A band-filling lower bound for the Hubbard model on the simple hexagonal lattice at n = 1

Spin-½ electrons move on an infinite three-dimensional lattice. The bond vectors, in the lattice basis, are of two types:
  α: (1,0,0), (0,1,0), (1,1,0), with t = 1
  β (between layers): (0,0,1), with t = 0.5
Each site has eight bonds.

  H = −Σ_bonds t T_ij + Σ_sites U d_i,

with T_ij = Σ_σ (c†_iσ c_jσ + h.c.), n_i = n_i↑ + n_i↓ and d_i = n_i↑ n_i↓. Here U = 8. There is n = 1 electron per site, and e is the ground-state energy per site. How well does Pauli's principle for the Hubbard operators bound e?

Bounds are rounded outwards (lower ones down, upper ones up). Gaps and percentages come from the printed numbers.

All sites are equivalent, so a ground state averaged over lattice symmetries and spin rotations has ⟨n_iσ⟩ = 1/2. Split c_σ into ξ_σ = c_σ(1 − n_−σ) and η_σ = c_σ n_−σ. Their mean anticommutators are 1/2 and 1/2, with no cross term. On a site Σ_σ η†η = 2d and ξ†η = 0, so for any μ and λ, H − μN is a quadratic form in (ξ, η). Each level ε of the hopping matrix gives it the block [[ε − μ, ε − λ], [ε − λ, ε − μ + 4]]. Since 0 ≤ A†A ≤ {A, A†} for any sum A of these operators, the matching block of occupations lies between 0 and diag(1/2, 1/2). Its least energy f is the sum of the negative eigenvalues of that diagonal matrix times the form's block. They solve E² − τE + D = 0, with τ the product's trace and D its determinant. With both spins,
  e ≥ μ + 2 avg f(ε),
where avg is the mean over the levels.

The band is ε = −2 cos k₁ − 2 cos k₂ − cos k₃ − 2 cos(k₁ + k₂). Let w sum the products of t over the walks of j steps from the origin to each site. By j:
    1: 1 on (−1,−1,0), (−1,0,0), (0,−1,0), (0,1,0), (1,0,0), (1,1,0); 0.5 on (0,0,−1), (0,0,1). Σw² = 6.5.
    2: 6.5 on (0,0,0); 2 on 12 sites; 1 on 18 sites; 0.25 on (0,0,−2), (0,0,2). Σw² = 108.375.
    3: 16.5 on 6 sites; 12 on (0,0,0); 9.375 on (0,0,−1), (0,0,1); 6 on 12 sites; 3 on 36 sites; 1.5 on 12 sites; 1 on 6 sites; 0.75 on 12 sites; 0.125 on (0,0,−3), (0,0,3). Σw² = 2749.0625.
    4: 108.375 on (0,0,0); 66 on 6 sites; 54 on 6 sites; 37 on 6 sites; 31.5 on 12 sites; 24 on (0,0,−1), (0,0,1); 16 on 12 sites; 12 on 30 sites; 9.25 on (0,0,−2), (0,0,2); 6 on 30 sites; 4 on 12 sites; 3 on 24 sites; 2 on 12 sites; 1.5 on 12 sites; 1 on 6 sites; 0.5 on 12 sites; 0.0625 on (0,0,−4), (0,0,4). Σw² ≈ 85785.
The moment M_j = avg ε^j is (−1)^j w at the start, and M_2j = Σw². These and longer walks give M_1 = 0, M_2 = 6.5, M_3 = −12, M_4 = 108.375, M_5 = −420, M_6 = 2749.0625, M_7 = −14017.5 and M_8 ≈ 85785. Numbers marked ≈ are rounded from exact fractions, which the later steps use.

A site's |t| add up to 7, so x = ε/7 lies in [−1, 1], and any polynomial p(x) ≤ f there gives a bound. It suffices that p ≤ 0, p ≤ τ and p² − τp + D ≥ 0, which exact root isolation confirms. The mean of x^j is M_j/7^j, shown rounded where it is long.
  μ = 2.3, λ = 0: τ = ε − 0.3, D = −0.15ε − 0.9775, p = −3.78x² + 3.5x − 1.269, and 2.3 + 2(−1.269 − 3.78 × 13/98) gives e ≥ −1.2409.
  μ = 2, λ = 0.5: τ = ε, D = 0.25ε − 1.0625, p = 0.226x⁴ − 1.859x³ − 4.103x² + 4.269x − 1.095, and 2 + 2(−1.095 − 4.103 × 13/98 − 1.859 × (−12/343) + 0.226 × 0.0451374) gives e ≥ −1.1281.
  μ = 2.5, λ = 0.3: τ = ε − 0.5, D = −0.1ε − 0.96, p = −3.194x⁶ + 0.628x⁵ + 5.422x⁴ − 0.808x³ − 5.204x² + 3.941x − 1.281, and 2.5 + 2(−1.281 − 5.204 × 13/98 − 0.808 × (−12/343) + 5.422 × 0.0451374 + 0.628 × (−0.0249896) − 3.194 × 0.0233666) gives e ≥ −1.0773.
For the last, with each entry rounded from its exact value:
ε | τ | D | roots | f | p
−7 | −7.500 | −0.260 | −7.535, 0.035 | −7.535 | −8.018
−5.25 | −5.750 | −0.435 | −5.825, 0.075 | −5.825 | −5.825
−3.5 | −4.000 | −0.610 | −4.147, 0.147 | −4.147 | −4.182
−1.75 | −2.250 | −0.785 | −2.557, 0.307 | −2.557 | −2.559
0 | −0.500 | −0.960 | −1.261, 0.761 | −1.261 | −1.281
1.75 | 1.250 | −1.135 | −0.610, 1.860 | −0.610 | −0.613
3.5 | 3.000 | −1.310 | −0.387, 3.387 | −0.387 | −0.404
5.25 | 4.750 | −1.485 | −0.294, 5.044 | −0.294 | −0.297
7 | 6.500 | −1.660 | −0.246, 6.746 | −0.246 | −0.496

Upper bounds come from trial states. Uncorrelated sites, filled at random so as to minimize just the on-site terms, have energy 0. A Hartree–Fock state in a tripled cell (local spins up to 0.44, hardly any net spin) gives e ≤ −0.5502. Separate rods holding 7/12 of the bonds, in matrix-product states of bond dimension 50, give e ≤ −0.4801. A gap is the distance from a lower bound to −0.5502, relative to the energy 0.5502 gained over the uncorrelated sites.

Higher degrees use longer walks:
highest degree allowed | μ | λ | lower bound | gap | seconds
2 | 2.3 | 0 | −1.2409 | 126% | 0.3
4 | 2 | 0.5 | −1.1281 | 105% | 0.2
6 | 2.5 | 0.3 | −1.0773 | 96% | 0.3
8 | 2.48 | 0.4 | −1.0528 | 91% | 0.3
12 | 2.53 | 0.38 | −1.0494 | 91% | 0.4
16 | 2.47 | 0.38 | −1.0490 | 91% | 1
24 | 2.51 | 0.38 | −1.0488 | 91% | 2

Bounding the two parts of H separately gives −2.0668 for the free band (at degree 24) and 0 for the on-site term, a gap of 276%. The table's last row closes 67% of that. With λ = μ, so that no multiple of ξ†η = 0 is added to H − μ Σ c†c, degree 24 gives −1.4409 in place of −1.0488.

Anderson's bound instead spreads one cell of H − μN over equivalent terms of an operator h on the sites 001 010 011 021 111 121, numbered from 1, and takes its lowest level over all particle numbers. Sites are named by position, so 100 is the site at (1,0,0). The best weights, at μ = 4.37, round to
  h = −(T_13 + T_34)/2 − 0.36(T_15 + T_46)/2 − 1.38(T_35 + T_36)/2 − 0.26 T_56 − 0.5 T_23 + 1.19(d_1 + d_4)/2 + 0.37 d_2 + 4.26 d_3 + 2.18(d_5 + d_6)/2 − 0.63(n_1 + n_4)/2 − 0.09 n_2 − 2.34 n_3 − 1.31(n_5 + n_6)/2.
With 0, 1, 2, … electrons the lowest levels are about 0.00, −3.09, −4.92, −5.36, −5.72, −5.903, −5.925, −5.85, −5.62, −5.17, −4.48, −3.34, −0.74. The proved minimum gives e ≥ −5.9254 + 4.37 = −1.5554. A separate certificate, not shown, has less rounded coefficients, and its own minimum over all particle numbers gives −1.5548.
Below, U varies, and new upper bounds are from mean-field states.
U | separate parts | degree 24 | cluster | upper bound
2 | −2.0668 | −1.6660 | −2.6598 | −1.5444
4 | −2.0668 | −1.3986 | −2.2426 | −1.0444
8 | −2.0668 | −1.0488 | −1.5548 | −0.5502
16 | −2.0668 | −0.6792 | −0.8001 | −0.2953
32 | −2.0668 | −0.3836 | −0.3756 | −0.1507
The cluster beats the degree-24 bound at U = 32.

Result: −1.0488 ≤ e ≤ −0.5502, a gap of 91%. The lower bound comes from band filling at degree 24, by a separate certificate that is not shown.